Ground-state bootstrap of three planar rotors with cosine coupling

The angles φⱼ have period 2π, and nⱼ = −i ∂/∂φⱼ has no cut-off. H = n₁² + n₂² + n₃² + V, with
  V = cos 2φ₁ − cos(φ₁ − φ₂) + cos 2φ₂ + 2 cos(φ₂ − φ₃) + cos 2φ₃.
Bound the ground energy E₀ on both sides.

Bounds are rounded outwards (lower ones down, upper ones up). Gaps and growth factors come from the printed numbers.

The ground state is invariant under (φ₁, φ₂, φ₃) → (−φ₁, −φ₂, −φ₃) and (φ₁, φ₂, φ₃) → (φ₁ + π, φ₂ + π, φ₃ + π). For an angle θ, write i[H, θ] = 2κm with [θ, m] = i, and V′ = i[m, V]. The stationarity of m sin tθ is the recursion 2κt⟨m cos tθ m⟩ = ⟨V′ sin tθ⟩ − ½κt³⟨cos tθ⟩. For instance, at t = 1:
  θ = 2φ₁: κ = 4, m = 0.5n₁, V′ = −sin 2φ₁ + 0.5 sin(φ₁ − φ₂)
    ⟨m cos θ m⟩ = (−2 − 8⟨cos 2φ₁⟩ + ⟨cos(φ₁ + φ₂)⟩ + 2⟨cos 4φ₁⟩ − ⟨cos(3φ₁ − φ₂)⟩)/32
  θ = φ₁ − φ₂: κ = 2, m = 0.5n₁ − 0.5n₂, V′ = −sin 2φ₁ + sin(φ₁ − φ₂) + sin 2φ₂ + sin(φ₂ − φ₃)
    ⟨m cos θ m⟩ = 0.125 − 0.25⟨cos(φ₁ + φ₂)⟩ − 0.125⟨cos(φ₁ − φ₃)⟩ − 0.25⟨cos(φ₁ − φ₂)⟩ + 0.125⟨cos(3φ₁ − φ₂)⟩ − 0.125⟨cos(2φ₁ − 2φ₂)⟩ + 0.125⟨cos(φ₁ − 2φ₂ + φ₃)⟩ + 0.125⟨cos(φ₁ − 3φ₂)⟩
  θ = 2φ₂: κ = 4, m = 0.5n₂, V′ = −0.5 sin(φ₁ − φ₂) − sin 2φ₂ − sin(φ₂ − φ₃)
    ⟨m cos θ m⟩ = (−2 + ⟨cos(φ₁ + φ₂)⟩ − 8⟨cos 2φ₂⟩ − 2⟨cos(φ₂ + φ₃)⟩ − ⟨cos(φ₁ − 3φ₂)⟩ + 2⟨cos 4φ₂⟩ + 2⟨cos(3φ₂ − φ₃)⟩)/32

For a real periodic F, H is the local energy ε = (H exp F)/exp F plus a positive form in the operators ∂ⱼ − ∂ⱼF. Take
  F = −0.21 cos 2φ₁ + 0.2 cos(φ₁ − φ₂) − 0.23 cos 2φ₂ − 0.33 cos(φ₂ − φ₃) − 0.22 cos 2φ₃
  ∂₁F = 0.42 sin 2φ₁ − 0.2 sin(φ₁ − φ₂)
  ∂₂F = 0.2 sin(φ₁ − φ₂) + 0.46 sin 2φ₂ + 0.33 sin(φ₂ − φ₃)
  ∂₃F = −0.33 sin(φ₂ − φ₃) + 0.44 sin 2φ₃
  ε = −0.4397 + 0.16 cos 2φ₁ + 0.176 cos(φ₁ + φ₂) + 0.066 cos(φ₁ − φ₃) − 0.6 cos(φ₁ − φ₂) + 0.08 cos 2φ₂ − 0.297 cos(φ₂ + φ₃) + 1.34 cos(φ₂ − φ₃) + 0.12 cos 2φ₃ + 0.0882 cos 4φ₁ − 0.084 cos(3φ₁ − φ₂) + 0.04 cos(2φ₁ − 2φ₂) − 0.066 cos(φ₁ − 2φ₂ + φ₃) − 0.092 cos(φ₁ − 3φ₂) + 0.1058 cos 4φ₂ + 0.1518 cos(3φ₂ − φ₃) + 0.1089 cos(2φ₂ − 2φ₃) + 0.1452 cos(φ₂ − 3φ₃) + 0.0968 cos 4φ₃
A sum of squares proves ε ≥ −2.64, so E₀ ≥ −2.64.

At level L, an operator O combines products of up to L of V's exponentials, and of up to L − 1 with one nⱼ. Every state has ⟨O†O⟩ ≥ 0, and the ground state is stationary and has ⟨O†[H, O]⟩ ≥ 0 too. The least and greatest ⟨H⟩ that they allow bound E₀, by exactly checked semidefinite duals. The gap is from the lower bound to the best trial energy, relative to the energy gained from V, −E₀ ≈ 1.68.

L | operators | lower, from ⟨O†O⟩ alone | lower | upper | gap | seconds
1 | 14 | −2.24 | −2.10 | none | 0.25 | 0.07
2 | 86 | −1.719 | −1.697 | 1.41 | 0.013 | 24

Trial states give E₀ ≤ −1.56 (a product state) and E₀ ≤ −1.675 (all |nⱼ| ≤ 9). With constraints left out at level 2:

restriction | lower | distance from the best trial energy grows by
no exponential multiplies an nⱼ | −1.767 | ×4.2
⟨O†[H, O]⟩ ≥ 0 only at level 1, stationarity kept | −1.714 | ×1.8
no new operator uses φ₂ − φ₃ | −1.741 | ×3.0

The constraints bound other means too. The last two columns are uncertified.

mean of | certified at level 2, with ⟨H⟩ ≤ the trial energy | an optimum of ⟨O†O⟩ ≥ 0 at level 1 | product state
cos(φ₁ − φ₂) | [0.54, 0.67] | 0.66 | 0.61
cos(φ₂ − φ₃) | [−0.727, −0.672] | −0.73 | −0.67
cos 2φ₁ | [−0.393, −0.313] | −0.45 | −0.38
cos 2φ₂ | [−0.471, −0.397] | −0.43 | −0.49

The harmonic approximation min V + ½Σω, with min V ≈ −6 and ω ≈ 2.83, 3.25, 4.18, gives −0.87, which is provably too high.